Ground-state bootstrap of two planar rotors with dipole-like coupling

The angles φⱼ have period 2π, and nⱼ = −i ∂/∂φⱼ has no cut-off. H = 2n₁² + 2n₂² + V, with
  V = cos φ₁ + cos φ₂ − 4.5 cos(φ₁ + φ₂) − 1.5 cos(φ₁ − φ₂).
Bound the ground energy E₀ on both sides.

Bounds, including derived ones, are rounded outwards (lower ones down, upper ones up). Gaps and growth factors come from the printed numbers.

The ground state is invariant under (φ₁, φ₂) → (−φ₁, −φ₂) and (φ₁, φ₂) → (φ₂, φ₁). For an angle θ, write i[H, θ] = 2κm with [θ, m] = i, and V′ = i[m, V]. The stationarity of m sin tθ is the recursion 2κt⟨m cos tθ m⟩ = ⟨V′ sin tθ⟩ − ½κt³⟨cos tθ⟩. For instance, at t = 1:
  θ = φ₁ + φ₂: κ = 4, m = 0.5n₁ + 0.5n₂, V′ = −0.5 sin φ₁ − 0.5 sin φ₂ + 4.5 sin(φ₁ + φ₂)
    ⟨m cos θ m⟩ = (9 − ⟨cos φ₁⟩ − ⟨cos φ₂⟩ − 8⟨cos(φ₁ + φ₂)⟩ + ⟨cos(2φ₁ + φ₂)⟩ + ⟨cos(φ₁ + 2φ₂)⟩ − 9⟨cos(2φ₁ + 2φ₂)⟩)/32
  θ = φ₁: κ = 2, m = n₁, V′ = −sin φ₁ + 4.5 sin(φ₁ + φ₂) + 1.5 sin(φ₁ − φ₂)
    ⟨m cos θ m⟩ = (−2 − 4⟨cos φ₁⟩ + 12⟨cos φ₂⟩ + 2⟨cos 2φ₁⟩ − 9⟨cos(2φ₁ + φ₂)⟩ − 3⟨cos(2φ₁ − φ₂)⟩)/16
  θ = φ₁ − φ₂: κ = 4, m = 0.5n₁ − 0.5n₂, V′ = −0.5 sin φ₁ + 0.5 sin φ₂ + 1.5 sin(φ₁ − φ₂)
    ⟨m cos θ m⟩ = (3 − ⟨cos φ₁⟩ − ⟨cos φ₂⟩ − 8⟨cos(φ₁ − φ₂)⟩ + ⟨cos(2φ₁ − φ₂)⟩ + ⟨cos(φ₁ − 2φ₂)⟩ − 3⟨cos(2φ₁ − 2φ₂)⟩)/32

For a real periodic F, H is the local energy ε = (H exp F)/exp F plus a positive form in the operators ∂ⱼ − ∂ⱼF. Take
  F = −0.55 cos φ₁ − 0.55 cos φ₂ + 0.44 cos(φ₁ + φ₂) + 0.16 cos(φ₁ − φ₂)
  ∂₁F = 0.55 sin φ₁ − 0.44 sin(φ₁ + φ₂) − 0.16 sin(φ₁ − φ₂)
  ∂₂F = 0.55 sin φ₂ − 0.44 sin(φ₁ + φ₂) + 0.16 sin(φ₁ − φ₂)
  ε = −1.0434 + 0.56 cos φ₁ + 0.56 cos φ₂ + 0.3025 cos 2φ₁ − 2.74 cos(φ₁ + φ₂) − 0.86 cos(φ₁ − φ₂) + 0.3025 cos 2φ₂ − 0.484 cos(2φ₁ + φ₂) − 0.176 cos(2φ₁ − φ₂) − 0.484 cos(φ₁ + 2φ₂) − 0.176 cos(φ₁ − 2φ₂) + 0.3872 cos(2φ₁ + 2φ₂) + 0.0512 cos(2φ₁ − 2φ₂)
A sum of squares proves ε ≥ −3.81, so E₀ ≥ −3.81. With more harmonics,
  F = −0.61 cos φ₁ − 0.61 cos φ₂ + 0.66 cos(φ₁ + φ₂) + 0.14 cos(φ₁ − φ₂) + 0.06 cos(2φ₁ + φ₂) + 0.06 cos(φ₁ + 2φ₂)
  ε = −1.6906 + 0.5184 cos φ₁ + 0.5184 cos φ₂ + 0.4453 cos 2φ₁ − 1.5672 cos(φ₁ + φ₂) − 0.9688 cos(φ₁ − φ₂) + 0.4453 cos 2φ₂ + 0.0168 cos 3φ₁ − 0.222 cos(2φ₁ + φ₂) − 0.1708 cos(2φ₁ − φ₂) − 0.222 cos(φ₁ + 2φ₂) − 0.1708 cos(φ₁ − 2φ₂) + 0.0168 cos 3φ₂ − 0.1464 cos(3φ₁ + φ₂) + 0.7248 cos(2φ₁ + 2φ₂) + 0.0392 cos(2φ₁ − 2φ₂) − 0.1464 cos(φ₁ + 3φ₂) + 0.2376 cos(3φ₁ + 2φ₂) + 0.2376 cos(2φ₁ + 3φ₂) + 0.018 cos(4φ₁ + 2φ₂) + 0.0288 cos(3φ₁ + 3φ₂) + 0.018 cos(2φ₁ + 4φ₂)
Now ε ≥ −3.62, so E₀ ≥ −3.62.

At level L, an operator O combines products of up to L of V's exponentials, and of up to L − 1 with one nⱼ. Every state has ⟨O†O⟩ ≥ 0, and the ground state is stationary and has ⟨O†[H, O]⟩ ≥ 0 too. The least and greatest ⟨H⟩ that they allow bound E₀, by exactly checked semidefinite duals. The gap is from the lower bound to the best trial energy, relative to the energy gained from V, −E₀ ≈ 3.35.

L | operators | lower, from ⟨O†O⟩ alone | lower | upper | gap | seconds
1 | 11 | −3.79 | −3.70 | none | 0.10 | 0.1
2 | 43 | −3.377 | −3.3547 | −0.54 | 0.0013 | 0.3
3 | 99 | −3.3540 | −3.3502374 | −1.97 | 1.5×10⁻⁶ | 3

Trial states give E₀ ≤ −3.21 (a product state) and E₀ ≤ −3.3502323 (all |nⱼ| ≤ 15). With constraints left out at level 2:

restriction | lower | distance from the best trial energy grows by
no exponential multiplies an nⱼ | −3.426 | ×17
⟨O†[H, O]⟩ ≥ 0 only at level 1, stationarity kept | −3.371 | ×4.6
no product of two exponentials | −3.377 | ×6.0
no new operator uses φ₁ + φ₂ | −3.386 | ×8.0
no new operator uses φ₁ − φ₂ | −3.361 | ×2.4

The constraints bound other means too. The last two columns are uncertified.

mean of | certified at level 2, with ⟨H⟩ ≤ the trial energy | an optimum of ⟨O†O⟩ ≥ 0 at level 1 | product state
cos(φ₁ − φ₂) | [0.511, 0.523] | 0.53 | 0.62
cos(φ₁ + φ₂) | [0.6768, 0.6858] | 0.69 | 0.62
cos φ₁ | [−0.768, −0.752] | −0.76 | −0.79
n₁² | [0.493, 0.512] | 0.41 | 0.53
n₁n₂ | [0.134, 0.146] | 0.088 | 0 within 10⁻⁴

O = −sin φ₁ + sin φ₂ − 0.3 sin(φ₁ − φ₂) has zero mean, ⟨O[H, O]⟩ ≤ 1.736 and ⟨O²⟩ ≥ 0.519, so E₁ − E₀ ≤ 3.345 (diagonalization gives 2.893). Second-order perturbation theory gives −3.3125, which is provably too high. The harmonic approximation min V + ½Σω, with min V ≈ −8 and ω ≈ 4, 6.32, gives −2.84, which is provably too high.